Two strictly correlated electrons in a dot of 15 squares

In the continuous plane, the density ρ is constant on unit squares, listed with their lowest corners: A (1,0) 0.15, B (2,0) 0.1, C (3,0) 0.2, D (0,1) 0.25, E (1,1) 0.1, F (2,1) 0.05, G (3,1) 0.1, H (0,2) 0.05, J (1,2) 0.15, K (2,2) 0.2, L (3,2) 0.1, M (0,3) 0.1, P (1,3) 0.1, Q (2,3) 0.15, R (3,3) 0.2. Pairs at distance d repel with w = 1/d. V is the least mean repulsion of any plan, a joint distribution of the 2 positions with density ρ.

Bounds on V are rounded outwards (lower ones down, upper ones up). Gaps come from the printed numbers.

With ∫rρ = (4.3, 4.15) and ∫r²ρ ≈ 23.13, the mean d² of a pair is at most 2(23.13 − 35.71/2) ≈ 10.6, which would need a fixed centre of mass. As w is falling and convex in d², V ≥ 0.307.

A plan on cell centres becomes a continuous one, with the same distances, when all particles slide together across their cells. This one gives V ≤ 0.351:
probability | cells | d² | repulsion, rounded
0.1 | AK | 5 | 0.447
0.05 | AQ | 10 | 0.316
0.1 | BQ | 9 | 0.333
0.15 | CJ | 8 | 0.354
0.05 | CP | 13 | 0.277
0.1 | DK | 5 | 0.447
0.05 | DL | 10 | 0.316
0.1 | DR | 13 | 0.277
0.1 | ER | 8 | 0.354
0.05 | FM | 8 | 0.354
0.05 | GM | 13 | 0.277
0.05 | GP | 8 | 0.354
0.05 | HL | 9 | 0.333

For a lower bound, take any plan and round each coordinate up or down at random, independently and without bias, to a mesh of spacing h. That adds a variance of h²/6 on average, so if w″ ≤ κ the repulsion rises by at most κh²/6 for each pair and axis, or κh²/3 in all. Lowering 1/d to (3c² − d²)/(2c³) for d < c makes κ = 2/c³. Whatever the plan, each cell's weight goes equally to its corners, giving node occupations m. So for any potential u on the nodes, the rounded plan costs at least the mesh bound, Σmu + min(repulsion − Σu), minimized over all their configurations. For h = 1 and c = 3, with an optimal u rounded:
y = 0, x = 1, 2, 3, 4: m = 0.0375, 0.0625, 0.075, 0.05; u = 0.038, 0.068, 0.051, 0.012
y = 1, x = 0, 1, 2, 3, 4: m = 0.0625, 0.125, 0.1, 0.1125, 0.075; u = 0.038, 0.112, 0.151, 0.134, 0.06
y = 2, x = 0, 1, 2, 3, 4: m = 0.075, 0.1375, 0.125, 0.1125, 0.05; u = 0.059, 0.151, 0.199, 0.173, 0.081
y = 3, x = 0, 1, 2, 3, 4: m = 0.0375, 0.1, 0.15, 0.1625, 0.075; u = 0.042, 0.116, 0.164, 0.138, 0.063
y = 4, x = 0, 1, 2, 3, 4: m = 0.025, 0.05, 0.0625, 0.0875, 0.05; u = 0, 0.042, 0.081, 0.063, 0.022
Rounded down, Σmu is 0.2134 and the minimum is 0.101, with particles at (2, 0) and (2, 4).

Finer meshes, with upper bounds from sliding plans across cells of side h (the best of which stands for V in gap/V), give
h | nodes | c | mesh bound | κh²/3, rounded up | V ≥ | V ≤ | gap/V | time
1 | 24 | 3 | 0.314 | 0.025 | 0.289 | 0.351 | 19% | 0.02 s
1/2 | 77 | 2.9 | 0.3230 | 0.0069 | 0.3161 | 0.3365 | 6.2% | 0.02 s
1/3 | 160 | 2.8 | 0.3261 | 0.0034 | 0.3227 | 0.3334 | 3.2% | 0.04 s
1/4 | 273 | 2.8 | 0.3266 | 0.0019 | 0.3247 | 0.3322 | 2.3% | 0.1 s
1/6 | 589 | 2.8 | 0.3269 | 0.0009 | 0.3260 | 0.3316 | 1.7% | 0.6 s
1/8 | 1025 | 2.7 | 0.3284 | 0.0006 | 0.3278 | 0.3313 | 1.1% | 2 s

Averages over the finest plan (uncertified):
one electron in | its partner's position | distance
A, around (1.5, 0.5) | (2.6, 3.3) | 3.0
B, around (2.5, 0.5) | (1.9, 3.5) | 3.1
C, around (3.5, 0.5) | (1.6, 2.8) | 3.0
D, around (0.5, 1.5) | (3.2, 2.7) | 3.0
E, around (1.5, 1.5) | (3.5, 3.7) | 3.0
F, around (2.5, 1.5) | (1.0, 3.8) | 3.0
G, around (3.5, 1.5) | (0.7, 2.7) | 3.1
H, around (0.5, 2.5) | (3.5, 1.7) | 3.1
J, around (1.5, 2.5) | (3.7, 1.0) | 2.9
K, around (2.5, 2.5) | (1.2, 1.2) | 2.8
L, around (3.5, 2.5) | (0.5, 1.7) | 3.1
M, around (0.5, 3.5) | (2.8, 1.6) | 3.1
P, around (1.5, 3.5) | (2.9, 0.7) | 3.2
Q, around (2.5, 3.5) | (1.8, 0.6) | 3.1
R, around (3.5, 3.5) | (1.3, 1.5) | 3.1